Raising a 2-RDM bound without knowing the answer: 6 electrons in 6 orbitals of the singlet [CH]OC=S

The singlet C₂H₂OS (SMILES [CH]OC=S, with its heavy atoms numbered from the left). Bond lengths in Å: C3–S 1.61; C3–H6 1.09. We keep 6 electrons in 6 delocalized RHF/6-31G orbitals, named by their main parts, and freeze the other 32. Filled in the mean field: 1 = σ(C3–H6), 2 = π(C3–S), 3 = p(S). Empty: 4 = π*(C3–S) − p(C1), 5 = π*(C3–S) + p(C1), 6 = σ*(C3–H6).

H = Σ h_pq E_pq + ½ Σ (pq|rs)(E_pq E_rs − δ_qr E_ps), where E_pq = a_p†a_q + b_p†b_q, and a and b annihilate up and down electrons. Our bounds are for this finite model, defined by these rounded integrals, with h_pq = h_qp, (pq|rs) = (qp|rs) = (rs|pq) and all others zero. Repulsion integrals under 6 were replaced by their mean field. All energies are in millihartree.
h11 = −2649, h22 = −2212, h33 = −2080, h44 = −1885, h55 = −1131, h66 = −1687, h13 = −2, h16 = −191, h24 = −77, h25 = −78, h36 = −3, h45 = −401, h56 = −11
(11|11) = 693, (11|22) = 329, (11|33) = 262, (11|44) = 373, (11|55) = 240, (11|66) = 639, (22|22) = 401, (22|33) = 366, (22|44) = 357, (22|55) = 226, (22|66) = 314, (33|33) = 451, (33|44) = 304, (33|55) = 202, (33|66) = 253, (44|44) = 382, (44|55) = 306, (44|66) = 356, (55|55) = 474, (55|66) = 235, (66|66) = 644
(12|12) = 16, (13|13) = 17, (14|14) = 27, (15|15) = 7, (16|16) = 154, (23|23) = 18, (24|24) = 100, (25|25) = 20, (26|26) = 8, (34|34) = 9, (36|36) = 10, (45|45) = 95, (46|46) = 17
(11|13) = 62, (11|16) = 25, (11|24) = 111, (11|25) = 58, (11|36) = −26, (11|45) = 94, (11|56) = 6, (22|13) = −14, (22|16) = 58, (22|24) = −12, (22|25) = 6, (22|36) = 11, (22|45) = 79, (33|13) = −33, (33|16) = 26, (33|24) = −61, (33|25) = −17, (33|36) = 22, (33|45) = 56, (44|16) = 80, (44|24) = 49, (44|25) = 26, (44|36) = 6, (44|45) = 49, (55|16) = 39, (55|24) = 45, (55|45) = −93, (66|13) = 58, (66|16) = −13, (66|24) = 103, (66|25) = 54, (66|36) = −34, (66|45) = 87, (66|56) = 6
(12|14) = 20, (12|15) = 10, (12|26) = 9, (12|46) = 14, (12|56) = 7, (13|16) = −11, (13|24) = 22, (13|25) = 9, (13|36) = −8, (14|15) = 13, (14|26) = 13, (14|46) = 19, (14|56) = 9, (15|26) = 6, (15|46) = 9, (16|24) = 38, (16|25) = 19, (16|36) = 25, (16|45) = 29, (23|34) = −10, (24|25) = 43, (24|36) = −11, (24|45) = 13, (25|45) = 19, (26|46) = 11, (26|56) = 6, (46|56) = 8

We want a good lower bound on the energy E of the lowest singlet, and will compare with a trial state only at the end. The variational 2-RDM (two-electron reduced density matrix) lower bound, or bootstrap, is a semidefinite program. Its unknowns are the one- and two-body moments (expectation values), and it minimizes ⟨H⟩ under conditions that the true state meets. The moments that it finds, the minimizer, need not be those of any state. They can be taken real, and averaged over spin rotations. We start with the sum rules ⟨N⟩ = 6, ⟨E_pq N⟩ = 6⟨E_pq⟩ and ⟨S²⟩ = 0, and with ⟨O†O⟩ ≥ 0 for every O that removes two electrons (the P condition), adds two (Q) or moves one (G). At each step we try further conditions, going on to larger ones, up to a limit, if none gains much. We shortlist them by their results, and from that list keep the cheapest that gains at least half as much as the best.

For orbital 1, say, α1 = a1†a1, β1 = b1†b1, α1′ = 1 − α1, n1 = E11, m1 = 2 − n1, S1 is its spin, and z1, s1 and d1 project on zero, single and double occupation. Numbers are computed in floating point unless they are called proved. Proved bounds are rounded outwards. Unproved energies and gains can be off by 1 in their last digit, as we round them so that they add up. Working uses the printed numbers, an expectation value given without working uses the unrounded moments, and a 0 may be a small number rounded.

Step 1. P, Q and G give −8657.400. We show a few of the moments, rounded, in units of 10⁻⁴.
moment | meaning | minimizer
m2 | holes in π(C3–S) | 951
n4 | electrons in orbital 4 | 861
n6 | electrons in σ*(C3–H6) | 204
m2n4 | holes in π(C3–S) times electrons in orbital 4 | 1638
m1n6 | holes in σ(C3–H6) times electrons in σ*(C3–H6) | 384
m2n5 | holes in π(C3–S) times electrons in orbital 5 | 234
S4·S5 | spin correlation of orbital 4 and orbital 5 | −72
S2·S4 | spin correlation of π(C3–S) and orbital 4 | −31
S1·S2 | spin correlation of σ(C3–H6) and π(C3–S) | −13
E42² | a pair from π(C3–S) to orbital 4 | −3604
E61² | a pair from σ(C3–H6) to σ*(C3–H6) | −1789
E42E52 | electrons from π(C3–S) to orbital 4 and from π(C3–S) to orbital 5 | −1333

Erdahl's T1 condition is ⟨O†O + OO†⟩ ≥ 0 for any sum O of products of three annihilators. The three-body terms cancel. The negative eigenvalues of the whole T1 matrix, over spin orbitals, add up to −542 in those units, with most weight on products of the orbitals 146 (16%), 126 (12%), 246 (7%) and 124 (6%).

To find the numbered tests, we scan thousands of simple inequalities at the minimizer, and pick a few that it breaks, favouring short ones with a large estimated gain.

(1) The spin of π(C3–S) can couple to σ*(C3–H6) only while that holds one electron, and S2·S6 is −¾ in a singlet and ¼ in a triplet. So S2·S6 ≤ ¼ s6.
⟨¼ s6 − S2·S6⟩ = ¼(14) − 10 = −6.5, which is impossible.

T2 is like T1, but for products of a creator followed by two annihilators.
(2) This tests the amplitude for moving two electrons from σ(C3–H6) and orbital 4 to π(C3–S) and σ*(C3–H6) with the T2 operators u = b1†a1a6, v = b1†a3a6 and w = b2†a1a4, writing (u,v) for ⟨u†v + vu†⟩.
(u,u) = ⟨α1β1′α6 + α1′β1α6′⟩ = ⟨½ m1 − z1 + ⅔ S1·S6⟩ = ½(200) − 91 + ⅔(−10) ≈ 2.3
(v,v) = ⟨β1′α3α6 + β1α3′α6′⟩ = ⟨½ m3 − ¼ m1m3 + ¼ m1n6 − ¼ m3n6 + ⅓ S1·S3 + ⅓ S1·S6 + ⅓ S3·S6⟩ = ½(40) − ¼(43) + ¼(384) − ¼(54) + ⅓(−2) + ⅓(−10) + ⅓(−6) ≈ 86
(w,w) = ⟨α1β2′α4 + α1′β2α4′⟩ = ⟨½ m1 − ¼ m1m2 − ¼ m1n4 + ¼ m2n4 + ⅓ S1·S2 + ⅓ S1·S4 + ⅓ S2·S4⟩ = ½(200) − ¼(117) − ¼(131) + ¼(1638) + ⅓(−13) + ⅓(9) + ⅓(−31) ≈ 436
(u,v) = ⟨−a3†a1 + a3†a1β1′ + a3†a1α6⟩ = ⟨−½ E31 + ½ E31m1 + ⅙ E31n6 − ⅙ E61E36⟩ = −½(−29) + ½(−33) + ⅙(−68) − ⅙(21) ≈ −16.8
(u,w) = ⟨−a6†b2†b1a4⟩ = ⟨−⅓ E21E64 − ⅙ E61E24⟩ = −⅓(−327) − ⅙(206) ≈ 75
(v,w) = 0
For O = 6u + v − w, (O,O) = 36(2.3) + 86 + 436 + 12(−16.8) − 12(75) − 2(0) ≈ −497, which is impossible.

Braces limit O to some orbitals. Three sets in braces give the orbitals for each of O's three factors. Doublet or quartet limits O to that spin. We can ask that a few orbitals have a positive reduced density matrix, with only the electron numbers and spins that the other orbitals can complete. Its higher moments are new unknowns, shared with any other condition on those orbitals.
A condition's cost is its number of Lagrange multipliers: one for an equation or inequality, and r(r + 1)/2 for each spin block with r rows, which makes 2034 for P, Q and G. Its least eigenvalue is that of its matrix at the current minimizer, in the moments' units, with a row for each distinct product of operators. Its gain is the rise in the bound when we add it and solve again. A density matrix has a row for each allowed state. Higher moments are chosen to make the least eigenvalue as large as possible, even where kept conditions share them.
To search for good orbitals for a type of condition, we estimate the gains of many choices, solve with up to three of the most promising, and list the best. Other candidates may just take the orbitals of a numbered test. In all we solve with 15 conditions, and list 7.
condition | cost | least eigenvalue | gain
(1) alone | 1 | – | 0.067
(2) alone | 1 | – | 0.528
(2) with any coefficients | 6 | −13 | 0.529
quartet T1 on {1,3,4,6} | 10 | −2.5 | 0.081
density matrix of {2,6} | 15 | −3.4 | 0.067
T1 on {1,4,6} | 37 | −7.1 | 0.170
T1 on {1,6}{1,6}{2,4} | 39 | −23 | 0.700
We keep (2) alone, and the bound rises to −8656.872.

Step 2. From here on we mostly pick moments that have changed a lot, or that a test below depends on.
moment | meaning | last minimizer | minimizer
m2 | holes in π(C3–S) | 951 | 946
z1 | σ(C3–H6) empty | 91 | 84
m2n6 | holes in π(C3–S) times electrons in σ*(C3–H6) | 110 | 88
S1·S2 | spin correlation of σ(C3–H6) and π(C3–S) | −13 | −26
E61E42 | electrons from σ(C3–H6) to σ*(C3–H6) and from π(C3–S) to orbital 4 | −712 | −742

The negative eigenvalues of T1 add up to −440, led by 146 (17%), 126 (10%), 116 (7%) and 245 (7%).

(3) An odd number of electrons in orbitals 2, 4 and 5 leaves a net spin. With Y = m2 − n4 − n5 + 1 and T = S2 + S4 + S5, Y + 2Tz is odd, so its square is at least 1, and averaging over rotations gives 3Y² + 4T² ≥ 3.
⟨Y²⟩ = ⟨1 + 3 m2 − n4 − n5 + 2 z2 + 2 d4 + 2 d5 − 2 m2n4 − 2 m2n5 + 2 n4n5⟩ = 10000 + 3(946) − 873 − 126 + 2(438) + 2(367) + 2(9) − 2(1635) − 2(234) + 2(105) = 9939
⟨T²⟩ = ⟨¾ s2 + ¾ s4 + ¾ s5 + 2 S2·S4 + 2 S2·S5 + 2 S4·S5⟩ = ¾(69) + ¾(140) + ¾(108) + 2(−27) + 2(−7) + 2(−73) = 23.75
⟨3Y² + 4T² − 3⟩ = 3(9939) + 4(23.75) − 30000 = −88, which is impossible.

(4) This tests the amplitude for moving a pair from σ(C3–H6) to π(C3–S) with the T1 operators u = a1b1a6 and v = a2b2a6.
(u,u) = ⟨α1β1α6 + α1′β1′α6′⟩ = ⟨½ n6 + z1 − ½ m1n6⟩ = ½(193) + 84 − ½(366) = −2.5, which is already impossible
(v,v) = ⟨α2β2α6 + α2′β2′α6′⟩ = ⟨½ n6 + z2 − ½ m2n6⟩ = ½(193) + 438 − ½(88) = 490.5
(u,v) = ⟨a2†b2†b1a1⟩ = ⟨½ E21²⟩ = ½(110) = 55
For O = 11u − v, (O,O) = 121(−2.5) + 490.5 − 22(55) = −1022, which is impossible.

We solve with 15 conditions, and list 9.
condition | cost | least eigenvalue | gain
(3) alone | 1 | – | 0.057
T1 on {6}{1,2}{1,2} | 11 | −8.6 | 0.371
density matrix of {2,6} | 15 | −1.1 | 0.005
(3) for every choice of orbitals | 20 | – | 0.057
T1 on {1,6}{1,6}{2,4} | 39 | −19 | 0.264
density matrix of {1,2,6} | 105 | −1.3 | 0.594
quartet T1 | 210 | −4.8 | 0.251
T1 on {1,2,3,6} | 220 | −12 | 0.749
T1 on {1,2}{2,6}{1,3,4,6} | 281 | −21 | 0.931
We keep the density matrix of {1,2,6}, and the bound rises to −8656.278.

Step 3. The unit is now 10⁻⁵.
moment | meaning | last minimizer | minimizer
m1 | holes in σ(C3–H6) | 2067 | 1965
n6 | electrons in σ*(C3–H6) | 1933 | 1909
S1·S2 | spin correlation of σ(C3–H6) and π(C3–S) | −256 | −161
S1·S4 | spin correlation of σ(C3–H6) and orbital 4 | 98 | 33
E42 | an electron from π(C3–S) to orbital 4 | 5549 | 5632

The negative eigenvalues of T1 add up to −3448, led by 126 (14%), 146 (14%), 136 (7%) and 246 (7%).

(5) This tests the amplitude for moving two electrons from σ(C3–H6) and orbital 4 to π(C3–S) and σ*(C3–H6) with the T1 operators u = a1b4a6, v = a1a4b6, w = a1b5a6 and x = a2a6b6.
(u,u) = ⟨α1β4α6 + α1′β4′α6′⟩ = ⟨½ m1 − ¼ m1n4 − ¼ m1n6 + ¼ n4n6 − ⅓ S1·S4 + ⅓ S1·S6 − ⅓ S4·S6⟩ = 64
(v,v) = ⟨α1α4β6 + α1′α4′β6′⟩ = ⟨½ m1 − ¼ m1n4 − ¼ m1n6 + ¼ n4n6 + ⅓ S1·S4 − ⅓ S1·S6 − ⅓ S4·S6⟩ = 152
(w,w) = ⟨α1β5α6 + α1′β5′α6′⟩ = ⟨½ m1 − ¼ m1n5 − ¼ m1n6 + ¼ n5n6 − ⅓ S1·S5 + ⅓ S1·S6 − ⅓ S5·S6⟩ = 96
(x,x) = ⟨α2α6β6 + α2′α6′β6′⟩ = ⟨½ m2 + d6 − ½ m2n6⟩ = 5099
(u,v) = ⟨−a4†b6†b4a6⟩ = ⟨⅔ S4·S6⟩ = −30
(u,w) = ⟨−b5†b4α1′ + b5†b4α6⟩ = ⟨−⅓ E54m1 + ⅓ E54n6 + ⅙ E51E14 + ⅙ E64E56⟩ = −44
(u,x) = ⟨−a2†b6†b4a1⟩ = ⟨−⅓ E21E64 − ⅙ E61E24⟩ = 648
(v,w) = ⟨−a6†b5†b6a4⟩ = ⟨−⅙ E54n6 − ⅓ E64E56⟩ = −25
(v,x) = ⟨a2†a6†a4a1⟩ = ⟨⅙ E21E64 − ⅙ E61E24⟩ = −829
(w,x) = ⟨−a2†b6†b5a1⟩ = ⟨−⅓ E21E65 − ⅙ E61E25⟩ = 252
For O = 4u − 2v + 2w − x, (O,O) = 16(64) + 4(152) + 4(96) + 5099 − 16(−30) + 16(−44) − 8(648) − 8(−25) + 4(−829) − 4(252) = −2417, which is impossible.

(6) This tests the amplitude for moving two electrons from σ(C3–H6) and orbital 4 to π(C3–S) and σ*(C3–H6) with the T2 operators u = b6†a1a6, v = b3†a1a3, w = b1†a1a3 and x = b4†a2a6.
(u,u) = ⟨α1α6β6′ + α1′α6′β6⟩ = ⟨½ n6 − d6 + ⅔ S1·S6⟩ = 74
(v,v) = ⟨α1α3β3′ + α1′α3′β3⟩ = ⟨½ m3 − z3 + ⅔ S1·S3⟩ = 97
(w,w) = ⟨α1β1′α3 + α1′β1α3′⟩ = ⟨½ m1 − z1 + ⅔ S1·S3⟩ = 139
(x,x) = ⟨α2β4′α6 + α2′β4α6′⟩ = ⟨½ n6 + ¼ m2n4 − ¼ m2n6 − ¼ n4n6 + ⅓ S2·S4 + ⅓ S2·S6 + ⅓ S4·S6⟩ = 4446
(u,v) = ⟨−a3†b6†b3a6⟩ = ⟨⅔ S3·S6⟩ = −56
(u,w) = ⟨−a3†b6†b1a6⟩ = ⟨−⅙ E31n6 − ⅓ E61E36⟩ = 59
(u,x) = ⟨−a2†b6†b4a1⟩ = ⟨−⅓ E21E64 − ⅙ E61E24⟩ = 648
(v,w) = ⟨−b3†b1 + b3†b1α1′ + b3†b1α3′⟩ = ⟨−½ E31 + ½ m3E31 + ½ E31m1⟩ = −28
(v,x) = 0
(w,x) = 0
For O = 8u + 3v − 2w − x, (O,O) = 64(74) + 9(97) + 4(139) + 4446 + 48(−56) − 32(59) − 16(648) − 12(−28) − 6(0) + 4(0) = −3997, which is impossible.

We solve with 14 conditions, and list 7.
condition | cost | least eigenvalue | gain
(6) alone | 1 | – | 0.125
(5) alone | 1 | – | 0.071
(6) with any coefficients | 10 | −52 | 0.174
quartet T1 on {1,2,3,4,6} | 55 | −31 | 0.096
density matrix of {1,3,6} | 105 | −8.4 | 0.420
T1 on {1,2,3,6} | 220 | −58 | 0.233
T1 on {1,6}{1,2,6}{1,3,4,5,6} | 520 | −198 | 0.748
We keep the density matrix of {1,3,6}, and the bound rises to −8655.858.

Step 4. The unit is now 10⁻⁴.
moment | meaning | last minimizer | minimizer
m3 | holes in p(S) | 41 | 31
m3n6 | holes in p(S) times electrons in σ*(C3–H6) | 61 | 35
n4n6 | electrons in orbital 4 times electrons in σ*(C3–H6) | 108 | 81
S3·S6 | spin correlation of p(S) and σ*(C3–H6) | −8 | −10
E42² | a pair from π(C3–S) to orbital 4 | −3590 | −3603

The negative eigenvalues of T1 add up to −230, led by 146 (16%), 126 (14%), 246 (10%) and 124 (8%).

(7) This tests the amplitude for moving two electrons from σ(C3–H6) and orbital 4 to π(C3–S) and σ*(C3–H6) with the T2 operators u = b6†a1a6, v = b3†a1a3 and w = b4†a2a6.
(u,u) = ⟨α1α6β6′ + α1′α6′β6⟩ = ⟨½ n6 − d6 + ⅔ S1·S6⟩ = ½(191) − 80 + ⅔(−10) ≈ 8.8
(v,v) = ⟨α1α3β3′ + α1′α3′β3⟩ = ⟨½ m3 − z3 + ⅔ S1·S3⟩ = ½(31) − 4 + ⅔(−7) ≈ 6.8
(w,w) = ⟨α2β4′α6 + α2′β4α6′⟩ = ⟨½ n6 + ¼ m2n4 − ¼ m2n6 − ¼ n4n6 + ⅓ S2·S4 + ⅓ S2·S6 + ⅓ S4·S6⟩ = ½(191) + ¼(1626) − ¼(82) − ¼(81) + ⅓(−31) + ⅓(5) + ⅓(−6) ≈ 451
(u,v) = ⟨−a3†b6†b3a6⟩ = ⟨⅔ S3·S6⟩ = ⅔(−10) ≈ −6.7
(u,w) = ⟨−a2†b6†b4a1⟩ = ⟨−⅓ E21E64 − ⅙ E61E24⟩ = −⅓(−281) − ⅙(190) = 62
(v,w) = 0
For O = 8u + 5v − w, (O,O) = 64(8.8) + 25(6.8) + 451 + 80(−6.7) − 16(62) − 10(0) ≈ −344, which is impossible.

We solve with 12 conditions, and list 6.
condition | cost | least eigenvalue | gain
(7) alone | 1 | – | 0.087
(7) with any coefficients | 6 | −3.7 | 0.097
density matrix of {2,3,6} | 105 | −0.10 | 0.021
quartet T1 | 210 | −3.7 | 0.040
T1 on {1,2,4,6} | 220 | −11 | 0.165
T1 on {1,6}{1,2,3,4}{2,4,5,6} | 1126 | −17 | 0.646
We keep T1 on {1,6}{1,2,3,4}{2,4,5,6}, and the bound rises to −8655.212.

Step 5.
moment | meaning | last minimizer | minimizer
m1n4 | holes in σ(C3–H6) times electrons in orbital 4 | 98 | 58
m2n6 | holes in π(C3–S) times electrons in σ*(C3–H6) | 82 | 51
S4·S6 | spin correlation of orbital 4 and σ*(C3–H6) | −6 | −14
E64² | a pair from orbital 4 to σ*(C3–H6) | 50 | 39
E63E24 | electrons from p(S) to σ*(C3–H6) and from orbital 4 to π(C3–S) | −108 | −78

The negative eigenvalues of T1 add up to −56, led by 115 (10%), 244 (10%), 245 (9%) and 246 (9%). Those of T2 add up to −382, led by 2†16 (5%), 4†16 (5%), 1†24 (5%) and 2†24 (4%).

Three-positivity is ⟨O†O⟩ ≥ 0 for every O with terms of degree one and three, with the three-body moments as new unknowns.
We solve with 18 conditions, and list 9.
condition | cost | least eigenvalue | gain
density matrix of {1,2,3} | 105 | 0.04 | 0.001
quartet T1 | 210 | −0.86 | 0.007
density matrix of {1,2,3,6} | 860 | −0.06 | 0.101
T1 on {1,2,4,5,6} | 875 | −3.1 | 0.076
three-positivity on {1,2,3} | 1094 | 0.33 | 0.000
T1 on {1,2,3}{3,4,5}{1,2,4,6} | 1396 | −2.7 | 0.053
all of T1 | 2695 | −4.5 | 0.210
T2 on {1,2,3,4,5}†{1,2,4,5}{1,2,4,5} | 3705 | −3.2 | 0.038
T2 on {1,2,3,4,6}†{1,2,3,6}{1,2,4,6} | 7945 | −5.0 | 0.162
We keep all of T1, and the bound rises to −8655.002.

We stop here, as the conditions' gains have become small next to their total so far.

How much is still missing? The bound has risen by 2.398, while the sum of T2's negative eigenvalues, in units of 10⁻⁴, has gone from −2812 to −89. But that sum can't see what T2 itself misses, so a small one doesn't mean a small gap. To know, we need an upper bound.
A configuration lists the number of electrons in each orbital. The upper bound comes from a trial state, here the lowest singlet eigenvector, at −8654.798. Its main configurations, with their weights rounded down, are 222000 94.2%, 202200 3.3%, 202110 0.86%, 022002 0.66%, 212100 0.27%, 112101 0.22%. So the gap was 2.602 and is now 0.204, with 92% of it closed.

T2′ extends T2 by letting each of its two squares add its own single annihilators, on any of the same orbitals, to O.
These five additions cost 4032. Leaving out each addition in turn would lose 0.000, 0.005, 0.005, 0.000 and 0.210. So T1 on {1,6}{1,2,3,4}{2,4,5,6}, for one, could now be dropped. For comparison, P, Q and G would leave 0.209 with all of T1 at a cost of 2695, or 0.017 with all of T2′ at a cost of 30201.

For the conditions that we kept, the Lagrange multipliers write H as a constant plus terms with nonnegative expectation values (a sum-of-squares certificate, too long to print). Rounding them and the trial state, checking in exact arithmetic and rounding the result outwards proves −8655.002 ≤ E ≤ −8654.798.
Evaluating the certificate in the trial state shows where the remaining gap is, rounded so as to add up: 0.010 in P, 0.015 in Q, 0.081 in G, 0.004 in the density matrix of {1,2,6}, 0.009 in the density matrix of {1,3,6} and 0.085 in all of T1. The other conditions have under 0.001 each.